Casimir bounds for Cr₁₁ as a sawtooth chain of 5 triangles

All 11 sites are Cr³⁺ (s = 3/2). H = Σ J Sᵢ·Sⱼ over 15 bonds (model values, cm⁻¹):
J = 12 on 1–2, 2–3, 3–4, 4–5, 5–6, 6–7, 7–8, 8–9, 9–10, 10–11
J = 4 on 1–3, 3–5, 5–7, 7–9, 9–11
Bound E₀, the lowest of its 4,194,304 energies, by splitting H into solvable pieces.

Bounds are rounded outwards (lower ones down, upper ones up). Gaps, the slack and its shares come from the printed numbers.

If H is a sum of pieces, E₀ is at least the sum of their lowest eigenvalues. S(A) sums the spins on the sites A, so S(A)² = Σ s(s+1) + 2Σ Sᵢ·Sⱼ. Two such spins of sizes a and b, coupled to c (written a ⊗ b → c), have S(A)·S(B) = [c(c+1) − a(a+1) − b(b+1)]/2. Images are under (1 11)(2 10)(3 9)(4 8)(5 7).

Minimizing each bond, E₀ ≥ −10×12×(3/2)×(3/2 + 1) − 5×4×(3/2)×(3/2 + 1) = −525. That would need S₃·S(1,2,4,5) = −4×3.75 = −15, below its minimum −10.5.

A star is a site with some of its neighbours. A linear program shares the couplings among stars:
  2 S₃·S(1,2,4,5) ≥ −2×(3/2)×(6 + 1) = −21; likewise S₉·S(7,8,10,11)
  2 S₅·S(3,4,6,7) ≥ −2×(3/2)×(6 + 1) = −21; likewise S₇·S(5,6,8,9)
  2 S₁·S(2,3) ≥ −2×(3/2)×(3 + 1) = −12; likewise S₁₁·S(9,10)
  10 S₂·S(1,3) ≥ −10×(3/2)×(3 + 1) = −60; likewise S₁₀·S(9,11)
  10 S₄·S(3,5) ≥ −10×(3/2)×(3 + 1) = −60; likewise S₈·S(7,9)
  10 S₆·S(5,7) ≥ −10×(3/2)×(3 + 1) = −60
Pairs in several pieces get their full J: 10 + 2 = 12 on 1–2, 2–3, 3–4, 4–5, 5–6; 2×2 = 4 on 1–3, 3–5, 5–7 (and pairs equivalent by symmetry). So E₀ ≥ −2×21 − 2×21 − 2×12 − 2×60 − 2×60 − 60 = −408. No weights do better: ⟨Sᵢ·Sⱼ⟩ = −3.375 on 1–2, 10–11; −2.625 on 1–3, 2–3, 9–10, 9–11; −3 on 3–4, 4–5, 5–6, 6–7, 7–8, 8–9; −2.25 on 3–5, 5–7, 7–9 obeys all such inequalities at this energy. But it makes S(1,2,3)² = 11.25 + 2×(−3.375 − 2×2.625) = −6, below its minimum 0.75.

Adding triangles:
  2 S(1,2,3)² ≥ 2×(1/2)×(3/2) = 1.5; likewise S(9,10,11)²
  8 S₂·S(1,3) ≥ −8×(3/2)×(3 + 1) = −48; likewise S₁₀·S(9,11)
  2 S(3,4,5)² ≥ 2×(1/2)×(3/2) = 1.5; likewise S(7,8,9)²
  8 S₄·S(3,5) ≥ −8×(3/2)×(3 + 1) = −48; likewise S₈·S(7,9)
  2 S(5,6,7)² ≥ 2×(1/2)×(3/2) = 1.5
  8 S₆·S(5,7) ≥ −8×(3/2)×(3 + 1) = −48
Pairs in several pieces get their full J: 8 + 4 = 12 on 1–2, 2–3, 3–4, 4–5, 5–6 (and pairs equivalent by symmetry). Subtract the squares' s(s+1) terms, 30×3.75 = 112.5. So E₀ ≥ 2×1.5 − 2×48 + 2×1.5 − 2×48 + 1.5 − 48 − 112.5 = −345.

S(A)², S(B)² and S(A)·S(B) commute, so mixed pieces are solvable too, bonded or not:
  12 S₂·S(1,3) + 2 S(1,3)² is least at 3/2 ⊗ 3 → 3/2: 12×(−6) + 2×12 = −48 [2 images]
  12 S₄·S(3,5) + 2 S(3,5)² is least at 3/2 ⊗ 3 → 3/2: 12×(−6) + 2×12 = −48 [2 images]
  12 S₆·S(5,7) + 2 S(5,7)² is least at 3/2 ⊗ 3 → 3/2: 12×(−6) + 2×12 = −48
Subtract the squares' s(s+1) terms, 20×3.75 = 75. So E₀ ≥ −2×48 − 2×48 − 48 − 75 = −315.

Any state's mean energy bounds E₀ from above. A collinear state with 2, 4, 6, 8, 10 down frustrates 1–3, 3–5, 5–7, 7–9, 9–11 and gives −10×27 + 5×9 = −225. In a coupled state Sᵢ acts as gᵢS(A) (projection theorem), with g = 1 at first. Joining A to B adds the energy K times the product S(A)·S(B), where K = Σ J gᵢgⱼ over the bonds between them:
  Align S(1,3) to 3: g = 1/2, inner bonds 4×2.25 = 9.
  Align S(4,6) to 3: g = 1/2.
  Align S(9,11) to 3: g = 1/2, inner bonds 4×2.25 = 9.
  S(9,11) with S₁₀, 3 ⊗ 3/2 → 3/2: product (3.75 − 12 − 3.75)/2 = −6, K = 2×12×(1/2) = 12, energy −72; g scales by (12 − 6)/3.75 = 8/5 and −3/5.
  S(1,3) with S₂, 3 ⊗ 3/2 → 3/2: product (3.75 − 12 − 3.75)/2 = −6, K = 2×12×(1/2) = 12, energy −72; g scales by (12 − 6)/3.75 = 8/5 and −3/5.
  S₇ with S(9,10,11), 3/2 ⊗ 3/2 → 3: product (12 − 3.75 − 3.75)/2 = 2.25, K = 4×(4/5) = 3.2, energy 7.2; g scales by 1/2 and 1/2.
  S(4,6) with S₅, 3 ⊗ 3/2 → 3/2: product (3.75 − 12 − 3.75)/2 = −6, K = 2×12×(1/2) = 12, energy −72; g scales by (12 − 6)/3.75 = 8/5 and −3/5.
  S(7,9,10,11) with S₈, 3 ⊗ 3/2 → 3/2: product (3.75 − 12 − 3.75)/2 = −6, K = 12×(1/2) + 12×(2/5) = 10.8, energy −64.8; g scales by (12 − 6)/3.75 = 8/5 and −3/5.
  S(1,2,3) with S(7…11), 3/2 ⊗ 3/2 → 3: product (12 − 3.75 − 3.75)/2 = 2.25, K = 0, energy 0; g scales by 1/2 and 1/2.
  S(1,2,3,7…11) with S(4,5,6), 3 ⊗ 3/2 → 3/2: product (3.75 − 12 − 3.75)/2 = −6, K = 2×12×(2/5)×(4/5) + 2×4×(−3/5)×(2/5) = 5.76, energy −34.56.
So E₀ ≤ 2×9 − 3×72 + 7.2 − 64.8 − 34.56 = −290.16, with S = 3/2.

method | certified E₀ | relative gap to −306.65
15 bonds | ≥ −525.00 | 71%
+ 51 stars | ≥ −408.00 | 33%
+ 5 triangles | ≥ −345.00 | 13%
5 pieces as above | ≥ −315.00 | 2.7%
SDP, ⟨O†O⟩ ≥ 0 for O linear in the spins (30 moments, <0.1 s) | ≥ −375.01 | 22%
SDP, O quadratic (820 moments, 0.5 s) | ≥ −309.39 | 0.89%
collinear | ≤ −225.00 | 27%
coupled | ≤ −290.16 | 5.4%
matrix-product state (80 multiplets kept, S = 3/2, 0.9 s) | ≤ −306.65 | 0

Uncertified ⟨Sᵢ·Sⱼ⟩, averaged over images, in the matrix-product state (coupled state in brackets): −3.12 (−3.00) on 1–2, 1.93 (2.25) on 1–3, −2.68 (−3.00) on 2–3, −2.88 (−2.16) on 3–4, 1.73 (1.62) on 3–5, −2.78 (−3.00) on 4–5, −2.82 (−2.46) on 5–6, 1.71 (1.44) on 5–7. The last split's slack, −306.65 + 315 = 8.35, divides among its pieces by how far their means in that state (from unrounded correlations) exceed their minima:
piece | mean | minimum | share with images
12 S₄·S(3,5) + 2 S(3,5)² | −45.98 | −48 | 48%
12 S₂·S(1,3) + 2 S(1,3)² | −46.92 | −48 | 26%
12 S₆·S(5,7) + 2 S(5,7)² | −45.87 | −48 | 26%